Ising model on the body-centred tetragonal lattice, with J₁, J₂, J₃, J₅ and h

The infinite body-centred tetragonal lattice consists of the integer points (x, y, z) with all three coordinates even or all odd, with metric R² = x² + y² + 3z². Each site has a spin σ = ±1, and H = Σ J σᵢσⱼ − Σ h σᵢ, counting each pair once, with couplings labelled by symmetry class.

class | R² | example | pairs per site
1 | 4 | (0,0,0) to (2,0,0) | 2
2 | 5 | (0,0,0) to (1,1,1) | 4
3 | 8 | (0,0,0) to (2,2,0) | 2
5 | 13 | (0,0,0) to (3,1,1) | 8

Bound the ground-state energy per site, E₀, for (J₁, J₂, J₃, J₅, h) = (5, 3, −1, −1, 20), (3, 2, −1, 1, 23), (4, 3, 1, 1, 22), (5, 3, 4, 1, 28), (8, 5, 2, 1, 35) and (8, 1, 8, 8, 38).

With spatial averages M = ⟨σ⟩ and C = ⟨σᵢσⱼ⟩, the energy per site is E = 2J₁C₁ + 4J₂C₂ + 2J₃C₃ + 8J₅C₅ − hM. An inequality that holds in every state of a small cluster can be averaged over all the cluster's symmetry images. That makes it a linear constraint on these moments in any configuration, periodic or not. Below, a, b, c, … are the values on a cluster's sites, in order, and brackets give the classes of their pairs. Each step adds a constraint that the last optimum violates, and minimizes E again. The steps were picked from a wider search, with the final certificate known.

For (5, 3, −1, −1, 20), E = −20M + 10C₁ + 12C₂ − 2C₃ − 8C₅. Term by term, E ≥ −52 at the moments (M, C₁, C₂, C₃, C₅) = (1, −1, −1, 1, 1).
On the pair a (0,0,0), b (1,1,1) [in class 2], L₁ = ⟨(1−a)(1−b)⟩ = 1 − 2M + C₂ ≥ 0. It was −2 at the last optimum; now linear programming gives E ≥ −32 at (0, −1, −1, 1, 1).
On the triangle a (0,0,0), b (0,2,0), c (3,1,1) [ab in class 1; ac, bc in 5], ⟨(a+b−c)²⟩ = 3 + 2C₁ − 4C₅ ≥ 1, as the sum is odd, so L₂ = 1 + C₁ − 2C₅ ≥ 0. It was −2; now E ≥ −24 at (0, −1, −1, 1, 0).
On (−2,0,0), (0,2,0), (1,1,1) [bc in 2; ab in 3; ac in 5], (b+c−a)² ≥ 1 gives L₃ = 1 + C₂ − C₃ − C₅ ≥ 0. It was −1; now E ≥ −22 at (1/2, −1, 0, 1, 0).
On (0,0,0), (2,0,0) [in class 1], L₄ = ⟨(1−a)(1−b)⟩ = 1 − 2M + C₁ ≥ 0. It was −1, but (0, −1, −1, 0, 0) still reaches −22.
On (0,0,0), (2,0,0), (1,1,1) [ab in 1; ac, bc in 2], (a+b+c)² ≥ 1 gives L₅ = 1 + C₁ + 2C₂ ≥ 0. It was −2; now E ≥ −52/3 at (1/3, −1/3, −1/3, 1/3, 1/3).
On the tetrahedron a (0,0,0), b (2,0,0), c (1,−1,1), d (1,1,1) [ab, cd in 1; ac, ad, bc, bd in 2], ⟨(a+b+c+d−1)²⟩ = 5 − 8M + 4C₁ + 8C₂ ≥ 1, so L₆ = 1 − 2M + C₁ + 2C₂ ≥ 0. It was −2/3; now E ≥ −15 at (1/2, 0, 0, 1/2, 1/2).
The certificate is E + 15 = 3L₁ + 3L₂ + 2L₃ + (7/2)L₄ + (7/2)L₆, in which no term is negative. From above, a search of periodic cells suggests σ = −1 only where 3x − y ≡ 0 mod 8 (4-site cell). Per cell 4 of 8, 8 of 16, 2 of 8 and 8 of 32 pairs are antiparallel, which matches the optimum, so E₀ = −15.
Relative to the ordering energy (a uniformly random configuration’s energy minus this one’s), 15, the gap went 247%, 113%, 60%, 47%, 47%, 16%, 0, and dropping one constraint reopens it to 20% (L₁), 20% (L₂), 6.7% (L₃), 33% (L₄) or 16% (L₆). For general couplings the multipliers are (2J₃ + h − 4J₁ − 8J₅)/2 on L₁, J₃ − 4J₅ on L₂, −2J₃ on L₃, (4J₁ − 8J₂ − 6J₃ + 8J₅ + h)/4 on L₄ and (4J₁ + 8J₂ + 2J₃ + 8J₅ − h)/4 on L₆. Varying h alone, the proof holds for 14 ≤ h ≤ 34. Below 14 the structure is beaten by σ = −1 only where x − y ≡ 0 mod 4 (2-site cell), with moments (0, −1, 0, 1, 0). Above 34 it is beaten by σ = +1 everywhere, with moments (1, 1, 1, 1, 1).

For (3, 2, −1, 1, 23), E = −23M + 6C₁ + 8C₂ − 2C₃ + 8C₅. With L₁ to L₆, E ≥ −43/2 at (1/2, 0, 0, 1, −1).
On (0,0,0), (3,1,1) [in class 5], L₇ = ⟨(1−a)(1−b)⟩ = 1 − 2M + C₅ ≥ 0. It was −1; now E ≥ −16 at (0, −1, 0, 1, −1).
On the sites of L₂, (a+b+c)² ≥ 1 gives L₈ = 1 + C₁ + 2C₅ ≥ 0. It was −2; now E ≥ −43/3 at (1/3, −1/3, 0, 1, −1/3).
On the tetrahedron a (0,0,0), b (0,2,0), c (1,1,1), d (3,1,1) [ab, cd in 1; ac, bc in 2; ad, bd in 5], ⟨(a+b+c+d−1)²⟩ = 5 − 8M + 4C₁ + 4C₂ + 4C₅ ≥ 1, so L₉ = 1 − 2M + C₁ + C₂ + C₅ ≥ 0. It was −1/3; now E ≥ −27/2 at (1/2, 0, 0, 1, 0).
The certificate is E + 27/2 = (3/4)L₄ + (11/4)L₆ + (11/2)L₇ + (5/2)L₉ + 2(1 − C₃). Take σ = −1 only where x + y + z ≡ 0 mod 4 (4-site cell). Per cell 4 of 8, 8 of 16, 0 of 8 and 16 of 32 pairs are antiparallel, which matches the optimum, so E₀ = −27/2.
Relative to the ordering energy, 27/2, the gap went 59%, 19%, 6.2%, 0, and dropping one constraint reopens it to 3.7% (L₄), 41% (L₇) or 6.2% (L₉). Dropping just L₆ costs nothing. As C₅ = −(1/2)L₄ − (1/2)L₆ + L₉, any configuration within ε of E₀ has −(2/3)ε ≤ C₅ ≤ (2/5)ε.

For (4, 3, 1, 1, 22), E = −22M + 8C₁ + 12C₂ + 2C₃ + 8C₅. With L₁ to L₉, E ≥ −14 at (0, 1, −1, −1, −1).
On the tetrahedron a (2,0,0), b (0,2,0), c (−1,−1,1), d (1,1,1) [ad, bd in 2; ab, cd in 3; ac, bc in 5], ⟨(a+b+c+d−1)²⟩ = 5 − 8M + 4C₂ + 4C₃ + 4C₅ ≥ 1, so L₁₀ = 1 − 2M + C₂ + C₃ + C₅ ≥ 0. It was −2; now E ≥ −11 at (1/2, 0, 0, 0, 0).
On a (0,0,0), b (2,0,0), c (0,2,0), d (2,2,0), e (1,−1,1), f (−1,1,1), g (1,1,1) [ab, ac, bd, cd, eg, fg in 1; ae, af, ag, be, bg, cf, cg, dg in 2; ad, bc, ef in 3; bf, ce, de, df in 5], ⟨(a+b+c+d+e+f+g−2)²⟩ = 11 − 28M + 12C₁ + 16C₂ + 6C₃ + 8C₅ ≥ 1, so L₁₁ = 5 − 14M + 6C₁ + 8C₂ + 3C₃ + 4C₅ ≥ 0. It was −2; now E ≥ −21/2 at (1/4, 1/2, −1/2, 1/2, −1/2).
The certificate is E + 21/2 = (9/4)L₆ + (3/2)L₇ + (17/4)L₉ + (5/4)L₁₀ + (1/4)L₁₁. Take σ = −1 only at (0,0,0), (2,0,0), (0,2,0), with periods (4,0,0), (0,4,0), (2,2,2) (8-site cell). Per cell 4 of 16, 24 of 32, 4 of 16 and 48 of 64 pairs are antiparallel, which matches the optimum, so E₀ = −21/2.
Relative to the ordering energy, 21/2, the gap went 33%, 4.8%, 0, and dropping one constraint reopens it to 1.6% (L₆), 5.4% (L₉), 7.9% (L₁₀) or 4.8% (L₁₁). Dropping just L₇ costs nothing. The simpler choice of σ = −1 only where x ≡ 0 mod 2 (2-site cell) has moments (0, 1, −1, 1, −1), so the certificate's nonzero term is L₁₁ = 2, and it lies (1/4)·2 = 1/2 above the lower bound.

For (5, 3, 4, 1, 28), E = −28M + 10C₁ + 12C₂ + 8C₃ + 8C₅. With L₁ to L₁₁, E ≥ −122/9 at (2/9, −5/9, 2/3, −1, −2/9).
On (0,0,0), (2,2,0) [in class 3], L₁₂ = ⟨(1−a)(1−b)⟩ = 1 − 2M + C₃ ≥ 0. It was −4/9; now E ≥ −12 at (1/3, −1/3, 1/2, −1/3, −1/3).
On the square a (0,0,0), b (2,0,0), c (0,2,0), d (2,2,0) [ab, ac, bd, cd in 1; ad, bc in 3], ⟨(a+b+c+d−1)²⟩ = 5 − 8M + 8C₁ + 4C₃ ≥ 1, so L₁₃ = 1 − 2M + 2C₁ + C₃ ≥ 0. It was −2/3; now E ≥ −23/2 at (3/8, 0, 1/4, −1/4, −1/4).
On a (0,−2,0), b (2,−2,0), c (0,0,0), d (2,0,0), e (0,2,0), f (2,2,0), g (−1,−1,1), k (1,−1,1), l (3,−1,1), m (−1,1,1), o (1,1,1), p (3,1,1), add these lines, whose means follow the arrows:
  −4(a + b + e + f + g + l + m + p) − 8(c + d + k + o) → −64M
  2(cd + ko) + ab + ac + bd + ce + df + ef + gk + gm + kl + lp + mo + op → 16C₁
  3(ck + co + dk + do) + ag + ak + bk + bl + cg + cm + dl + dp + em + eo + fo + fp → 24C₂
  2(ad + bc + cf + de + go + km + kp + lo) → 16C₃
  2(ao + bo + cl + cp + dg + dm + ek + fk) + al + am + bg + bp + eg + ep + fl + fm → 24C₅
Over 2¹² states the least sum is −24, so L₁₄ = 3 − 8M + 2C₁ + 3C₂ + 2C₃ + 3C₅ ≥ 0. It was −1/2; now E ≥ −11 at (1/4, 0, 0, −1/2, 0).
The certificate is E + 11 = L₁₀ + L₁₁ + L₁₂ + L₁₃ + L₁₄. Take σ = −1 only at (0,0,0), (0,2,0), (1,1,3), with periods (4,0,0), (0,4,0), (2,2,2) (8-site cell). Per cell 8 of 16, 16 of 32, 12 of 16 and 32 of 64 pairs are antiparallel, which matches the optimum, so E₀ = −11.
Relative to the ordering energy, 11, the gap went 23%, 9.1%, 4.5%, 0, and dropping one constraint reopens it to 3.0% (L₁₀), 9.1% (L₁₁), 4.5% (L₁₂), 9.1% (L₁₃) or 4.5% (L₁₄). For general couplings the multipliers are (8J₂ + 12J₃ + 16J₅ − 3h)/4 on L₁₀, J₂ − 2J₅ on L₁₁, (h − 2J₁ − 16J₅)/2 on L₁₂, (4J₁ − 4J₂ + 4J₃ + 8J₅ − h)/4 on L₁₃ and (16J₅ + h − 8J₂ − 4J₃)/4 on L₁₄. Varying J₃ alone, the proof holds for 11/3 ≤ J₃ ≤ 5.

For (8, 5, 2, 1, 35), E = −35M + 16C₁ + 20C₂ + 4C₃ + 8C₅. With L₁ to L₁₄, E ≥ −89/6 at (1/2, 0, 0, 2/3, 0).
On the sites of L₁₄, add:
  −4(a + b + e + f + g + l + m + p) − 8(c + d + k + o) → −64M
  2(ac + bd + cd + ce + df + gk + kl + ko + mo + op) + ab + ef + gm + lp → 24C₁
  3(ck + co + dk + do) + 2(ak + bk + cg + cm + dl + dp + eo + fo) + ag + bl + em + fp → 32C₂
  ad + bc + cf + de + go + km + kp + lo → 8C₃
  al + am + ao + bg + bo + bp + cl + cp + dg + dm + eg + ek + ep + fk + fl + fm → 16C₅
Over 2¹² states the least sum is −24, so L₁₅ = 3 − 8M + 3C₁ + 4C₂ + C₃ + 2C₅ ≥ 0. It was −1/3; now E ≥ −59/4 at (1/4, −1/2, 0, 1/2, 0).
The certificate is E + 59/4 = 2L₄ + (13/4)L₆ + (5/2)L₉ + (5/4)L₁₁ + (1/4)L₁₅. Take σ = −1 only at (0,0,0), (3,1,1), (1,3,1), with periods (4,0,0), (0,4,0), (2,2,2) (8-site cell). Per cell 12 of 16, 16 of 32, 4 of 16 and 32 of 64 pairs are antiparallel, which matches the optimum, so E₀ = −59/4.
Relative to the ordering energy, 59/4, the gap went 0.56%, 0, and dropping one constraint reopens it to 7.3% (L₆), 2.8% (L₉), 1.7% (L₁₁) or 0.56% (L₁₅). Dropping just L₄ costs nothing. The simpler choice of σ = −1 only where x + y + z ≡ 0 mod 4 (4-site cell) has moments (1/2, 0, 0, 1, 0), so the certificate's nonzero term is L₁₁ = 1, and it lies (5/4)·1 = 5/4 above the lower bound.

For (8, 1, 8, 8, 38), E = −38M + 16C₁ + 4C₂ + 16C₃ + 64C₅. With L₁ to L₁₅, E ≥ −60 at (0, 1, 1, −1, −1).
On (0,0,0), (3,1,1), (1,3,1) [bc in 3; ab, ac in 5], (a+b+c)² ≥ 1 gives L₁₆ = 1 + C₃ + 2C₅ ≥ 0. It was −2; now E ≥ −124/3 at (2/7, −1/7, 8/21, −1/7, −3/7).
On the octahedron a (0,0,0), b (2,0,0), c (0,2,0), d (3,1,1), e (1,3,1), f (3,3,1), add:
  −4(a + b + c + d + e + f) → −24M
  3(ab + ac + df + ef) → 12C₁
  4(bd + ce) → 8C₂
  4(bc + de) → 8C₃
  5(ad + ae + bf + cf) + 4(be + cd) → 28C₅
Over 2⁶ states the least sum is −16, so L₁₇ = 4 − 6M + 3C₁ + 2C₂ + 2C₃ + 7C₅ ≥ 0. It was −2/3; now E ≥ −40 at (2/7, −1/7, 5/7, −1/7, −3/7).
On the tetrahedron a (0,−2,0), b (−2,0,0), c (2,2,0), d (1,1,1) [cd in 2; ab in 3; ad, bd in 5; ac, bc in a further class 7, with R² = 20], ⟨(a+b−c+d−1)²⟩ = 5 − 4M − 2C₂ + 2C₃ + 4C₅ − 4C₇ ≥ 1, so 2 − 2M − C₂ + C₃ + 2C₅ − 2C₇ ≥ 0. On the tetrahedron a (0,0,0), b (4,2,0), c (3,−1,1), d (1,3,1) [ac, ad, bc, bd in 5; ab, cd in 7], ⟨(a+b+c+d−1)²⟩ = 5 − 8M + 8C₅ + 4C₇ ≥ 1, so 1 − 2M + 2C₅ + C₇ ≥ 0. Adding these two with weights 1 and 2 cancels C₇ and leaves L₁₈ = 4 − 6M − C₂ + C₃ + 6C₅ ≥ 0. It was −8/7; now E ≥ −2168/59 at (10/59, −13/59, 25/59, −13/59, −23/59).
On the sites of L₁₄, add:
  −2(a + b + c + d + e + f + g + k + l + m + o + p) → −24M
  3(ab + ef + gm + lp) + ac + bd + ce + df + gk + kl + mo + op − 2(cd + ko) → 16C₁
  3(ag + bl + em + fp) + ck + co + dk + do − (ak + bk + cg + cm + dl + dp + eo + fo) → 8C₂
  3(ad + bc + cf + de + go + km + kp + lo) → 24C₃
  5(ao + bo + cl + cp + dg + dm + ek + fk) + 3(al + am + bg + bp + eg + ep + fl + fm) → 64C₅
Over 2¹² states the least sum is −32, so L₁₉ = 4 − 3M + 2C₁ + C₂ + 3C₃ + 8C₅ ≥ 0. It was −18/59; now E ≥ −36 at (0, 1, −1, 1, −1).
The certificate is E + 36 = (88/21)L₈ + (4/7)L₉ + (32/21)L₁₇ + (62/21)L₁₈ + (10/3)L₁₉. Take σ = −1 only where x ≡ 0 mod 2 (2-site cell). Per cell 0 of 4, 8 of 8, 0 of 4 and 16 of 16 pairs are antiparallel, which matches the optimum, so E₀ = −36.
Relative to the ordering energy, 36, the gap went 67%, 15%, 11%, 2.1%, 0, and dropping one constraint reopens it to 18% (L₈), 2.0% (L₁₇), 7.9% (L₁₈) or 2.1% (L₁₉). Dropping just L₉ costs nothing. As C₅ = −1 + (5/21)L₈ + (12/7)L₉ − (23/21)L₁₇ + (4/21)L₁₈ + (2/3)L₁₉, and C₅ ≥ −1 always, any configuration within ε of E₀ has −1 ≤ C₅ ≤ −1 + 3ε.

The searches whose results were kept took 2 s.